Intermediate Hamiltonians for the Gaussian-screened Coulomb potential

In the continuum in three dimensions, H = −½∇² + V(r) in atomic units, with V(r) = −e^(−0.001r²)/r. Bound the lowest level E with ℓ = 1, by splitting off a solvable Coulomb Hamiltonian H₀ and projecting the rest on N functions. Errors, in brackets, are relative to the binding energy.

Bounds are rounded outwards (lower ones down, upper ones up), and the Sturmians' κ and Z in the safe direction. Errors come from the printed numbers.

Write H = H₀ + W with W > 0. By Cauchy–Schwarz, W ≥ Σ|i⟩(B⁻¹)ᵢⱼ⟨j| for any N functions, where Bᵢⱼ = ⟨i|1/W|j⟩. Bazley takes H₀'s lowest eigenstates, so the levels are bounded below by those of an N×N matrix, but capped at the first level of H₀ that is left out. Ritz's upper bound uses ⟨i|W|j⟩ in place of B⁻¹. Integrals and eigenvalues are enclosed in interval arithmetic, and errors are measured from the middle of a validated node count's interval. The tables give that matrix's lowest eigenvalue, the cap, and the resulting bounds.

For ℓ = 1, −0.120152342 < E < −0.120152340, and the next level is between −0.044648 and −0.044647. The base potential −1.05/r leaves W = 1.05/r − e^(−0.001r²)/r. H₀'s levels begin −441/3200, −49/800 and −441/12800, and its first two reduced radial functions are r²e^(−21r/40) and (1 − 7r/40)r²e^(−7r/20). In the first, ⟨1/W⟩ ≈ 59.8505, whose inverse 0.0167083 replaces ⟨W⟩ ≈ 0.0177981. For N = 2, with normalized functions, B ≈ [[59.850487, −4.4813339], [−4.4813339, 61.801674]] and B⁻¹ ≈ [[0.016799512, 0.0012181583], [0.0012181583, 0.016269122]].
N | matrix's lowest | cap | lower | Ritz | lower, next level
1 | −0.121104 | −49/800 | −0.12111 (0.80%) | −0.12001 (0.12%) | −0.0613 (37%)
2 | −0.121032 | −441/12800 | −0.12104 (0.74%) | −0.12005 (0.085%) | −0.04497 (0.72%)
3 | −0.120994 | −0.02205 | −0.12100 (0.71%) | −0.120064 (0.074%) | −0.04495 (0.68%)
4 | −0.120974 | −49/3200 | −0.12098 (0.69%) | −0.120070 (0.069%) | −0.04495 (0.68%)
6 | −0.120957 | −441/51200 | −0.12096 (0.67%) | −0.120075 (0.064%) | −0.04495 (0.68%)

The deeper base −3.9/r, tuned for N = 6, has the levels −1.90125, −0.845 and −0.4753125. In its lowest state, ⟨1/W⟩ ≈ 0.441667, whose inverse 2.26415 replaces ⟨W⟩ ≈ 2.82878. For N = 2, with normalized functions, B ≈ [[0.4416674, −0.1558145], [−0.1558145, 1.099630]] and B⁻¹ ≈ [[2.38329, 0.337705], [0.337705, 0.957249]].
N | matrix's lowest | cap | lower | Ritz | lower, next level
1 | 0.3629 | −0.845 | −0.845 (603%) | 0.93 (874%) | −0.845 (1790%)
2 | −0.0879 | −0.4753125 | −0.476 (296%) | −0.069 (43%) | −0.476 (966%)
3 | −0.119446 | −0.3042 | −0.305 (154%) | −0.1179 (1.9%) | −0.305 (583%)
4 | −0.120395 | −0.21125 | −0.212 (76%) | −0.11988 (0.23%) | −0.212 (375%)
6 | −0.120397 | −0.118828 | −0.12040 (0.21%) | −0.11988 (0.23%) | −0.1189 (166%)
The cap sets the lower bound on E at N = 1, 2, 3 and 4.

Bound Coulomb states are not complete, but the Sturmians Sₙ, which are r² e^(−κr) times Laguerre polynomials orthonormal in the weight 1/r, are. With a base −Z/r, they make H₀ + ½κ² diagonal, with entries κ(n + 2) − Z for n = 0, 1, …. Projecting W on Sₙ/r then proves E ≥ −½κ² if that diagonal plus B⁻¹ is positive, and no omitted entry is negative. Any Z ≥ 1 keeps W positive, and Z is taken about as large as the omitted entries allow. The Ritz column uses its own κ, at which −½κ² is its result. For N = 1, κ = 0.490218 and Z = 1.47 give the entries −0.489564 and 0.000654, and B⁻¹ ≈ 0.489564062 lifts the first to 6.2×10⁻⁸. For N = 2, κ = 0.49020899 and Z = 1.96 give the entries −0.97958202, −0.48937303 and 0.00083596. Then B ≈ [[1.02046458404, 0.0199538724422], [0.0199538724422, 0.992809062275]], and the sum [[0.00074906497, −0.019703085], [−0.019703085, 0.51826599]] has determinant 3.3×10⁻⁹.
N | κ | Z | lower | Sturmian Ritz | time
1 | 0.490218 | 1.47 | −0.1201569 (0.0038%) | −0.11995 (0.17%) | 70 ms
2 | 0.49020899 | 1.96 | −0.120152427 (0.000072%) | −0.1201479 (0.0037%) | 0.2 s
From below, one Sturmian beats the best result with six bound states.